Building a superpotential for a shifted logarithmic potential in four dimensions, one function at a time

In the continuum in four dimensions, H = −∇² + V(r) (ħ = 1, mass ½), with V(r) = 10 ln(1 + r). Bound the lowest level E with ℓ = 0 and with ℓ = 2 by factorizing H. Errors are relative to the kinetic energy.

Bounds are rounded outwards (lower ones down, upper ones up). Errors come from the printed numbers, unless stated otherwise.

For ℓ = 0 and any φ(r), let A = d/dr − 3/(2r) + φ. On reduced radial functions H = A†A + L, where L = V + φ′ + 3φ/r − φ², so E ≥ inf L (Barta), as A†A ≥ 0. If the solution of Au = 0 has a finite norm and energy, it gives the upper bound ⟨L⟩. Maximizing inf L is a convex problem. Of 27 candidate terms, each step adds the one that does best and can be rounded and proved in interval arithmetic, with near ties going to the shorter formula. A few of the others, picked by rank, are compared with it, using unrounded and uncertified optima. The tables give each step's bounds, L at a few radii, and the time to round and prove the lower bound. Errors are measured from the middle of the node count's interval.

1. Alone, r e^(−0.5r) leaves an error of 9.7%. Using r/√(0.25 + r²) instead would make it 2.5 times as large, and using a constant instead would make it 3.7 times as large. With φ = 2.46r e^(−0.5r), L = 10 ln(1 + r) + 9.84e^(−0.5r) − 1.23r e^(−0.5r) − 6.0516r²e^(−r) ≥ 9.84, tightest at r ≈ 0 and 1.3.
2. Adding r e^(−0.25r²) removes 36% of the error. That gain would be 29% as large with e^(−5r), 27% with r e^(−5r) and 19% with r/√(0.04 + r²). With φ = 4.5r e^(−0.5r) − 1.54r e^(−0.25r²), L = 10 ln(1 + r) + 18e^(−0.5r) − 2.25r e^(−0.5r) − 20.25r²e^(−r) − 6.16e^(−0.25r²) + 0.77r²e^(−0.25r²) + 13.86r²e^(−0.25r(2 + r)) − 2.3716r²e^(−0.5r²) ≥ 9.93, tightest at r ≈ 1.1 and 2.6.
3. Adding r/√(0.25 + r²) removes 80% of the error. That gain would be 95% as large with r e^(−0.04r²), under 1% with 1/√r and under 1% with a constant. With φ = 5.06r e^(−0.5r) − 1.44r e^(−0.25r²) − 0.523r/√(0.25 + r²), φ′ = 2.53(2 − r)e^(−0.5r) + 0.72(r² − 2)e^(−0.25r²) − 1.046/(1 + 4r²)^(3/2) and L ≥ 10.057, tightest at r ≈ 1.1 and 2.3.
4. Adding r e^(−4r²) removes 82% of the error. That gain would be 81% as large with r/(0.25 + r²). With φ = 5.16r e^(−0.5r) − 1.31r e^(−0.25r²) − 0.7163r/√(0.25 + r²) + 0.175r e^(−4r²), φ′ = 2.58(2 − r)e^(−0.5r) + 0.655(r² − 2)e^(−0.25r²) − 1.4326/(1 + 4r²)^(3/2) + 0.175(1 − 8r²)e^(−4r²) and L ≥ 10.0834, tightest at r ≈ 0.76, 1.3 and 2.0.

A validated node count gives 10.08930 < E < 10.08931, with a kinetic energy near 2.58.
step | lower | error | upper | error | L(0.3) | L(0.69) | L(1.1) | L(1.7) | L(3) | time
1 | 9.84 | 9.7% | u ∉ L² | – | 10.37 | 10.17 | 9.88 | 10.05 | 12.52 | 10 ms
2 | 9.93 | 6.2% | u ∉ L² | – | 11.08 | 10.18 | 9.94 | 10.09 | 10.08 | 50 ms
3 | 10.057 | 1.3% | u ∉ L² | – | 10.094 | 10.121 | 10.058 | 10.104 | 10.404 | 80 ms
4 | 10.0834 | 0.23% | u ∉ L² | – | 10.0888 | 10.0840 | 10.0844 | 10.0861 | 10.653 | 0.1 s

Refitting without one term multiplies the final unrounded error by 65 (r e^(−0.5r)), 22 (r e^(−0.25r²)), 21 (r/√(0.25 + r²)) and 5.6 (r e^(−4r²)). At step 4 the dual optimum (uncertified), the lowest-energy distribution that these terms can't rule out, puts probabilities 0.04, 0.36, 0.41 and 0.19 at r ≈ 0.244, 0.760, 1.24 and 1.98. Its ⟨r⟩ ≈ 1.17 and ⟨V⟩ ≈ 7.50 compare with the true 1.17 and 7.50.

For ℓ = 2, L = V + φ′ + 7φ/r − φ².

1. Alone, r/√(1 + r²) leaves an error of 9.3%. Using r e^(−0.5r) instead would make it 1.6 times as large, and using r/(4 + r²) instead would make it 1.6 times as large. With φ = 2r/√(1 + r²), L = 10 ln(1 + r) + 16/√(1 + r²) − 4r²/(1 + r²) − 2r²/(1 + r²)^(3/2) ≥ 14.22, tightest at r ≈ 2.0. Here u = r^(7/2) exp(−2√(1 + r²)).
2. Adding r e^(−0.25r²) removes 82% of the error. That gain would be 71% as large with r/(4 + r²). With φ = 2.5r/√(1 + r²) − 0.58r e^(−0.25r²), L = 10 ln(1 + r) + 20/√(1 + r²) − 6.25r²/(1 + r²) − 2.5r²/(1 + r²)^(3/2) − 4.64e^(−0.25r²) + 0.29r²e^(−0.25r²) + 2.9r²e^(−0.25r²)/√(1 + r²) − 0.3364r²e^(−0.5r²) ≥ 14.473, tightest at r ≈ 1.8 and 3.0. Here u = r^(7/2) exp(−2.5√(1 + r²) − 1.16e^(−0.25r²)).
3. Adding r e^(−0.2r) removes 24% of the error. That gain would be 92% as large with r e^(−r²). With φ = 2.1r/√(1 + r²) − 0.5r e^(−0.25r²) + 0.212r e^(−0.2r), φ′ = 2.1/(1 + r²)^(3/2) + 0.25(r² − 2)e^(−0.25r²) + 0.0424(5 − r)e^(−0.2r) and L ≥ 14.487, tightest at r ≈ 1.7 and 3.0.

A validated node count gives 14.53038 < E < 14.53039, with a kinetic energy near 3.34.
step | lower | error | upper | error | L(0.8) | L(1.5) | L(2.1) | L(2.8) | L(4) | time
1 | 14.22 | 9.3% | 14.574 | 1.3% | 16.20 | 14.50 | 14.23 | 14.59 | 15.75 | 20 ms
2 | 14.473 | 1.7% | 14.5336 | 0.096% | 15.577 | 14.514 | 14.488 | 14.480 | 14.696 | 40 ms
3 | 14.487 | 1.3% | 14.5318 | 0.042% | 15.256 | 14.506 | 14.510 | 14.495 | 14.703 | 60 ms

At step 2 the dual optimum (uncertified), the lowest-energy distribution that these terms can't rule out, puts probabilities 0.74 and 0.26 at r ≈ 1.73 and 3.12. Its ⟨r⟩ ≈ 2.09 and ⟨V⟩ ≈ 11.1 compare with the true 2.12 and 11.2.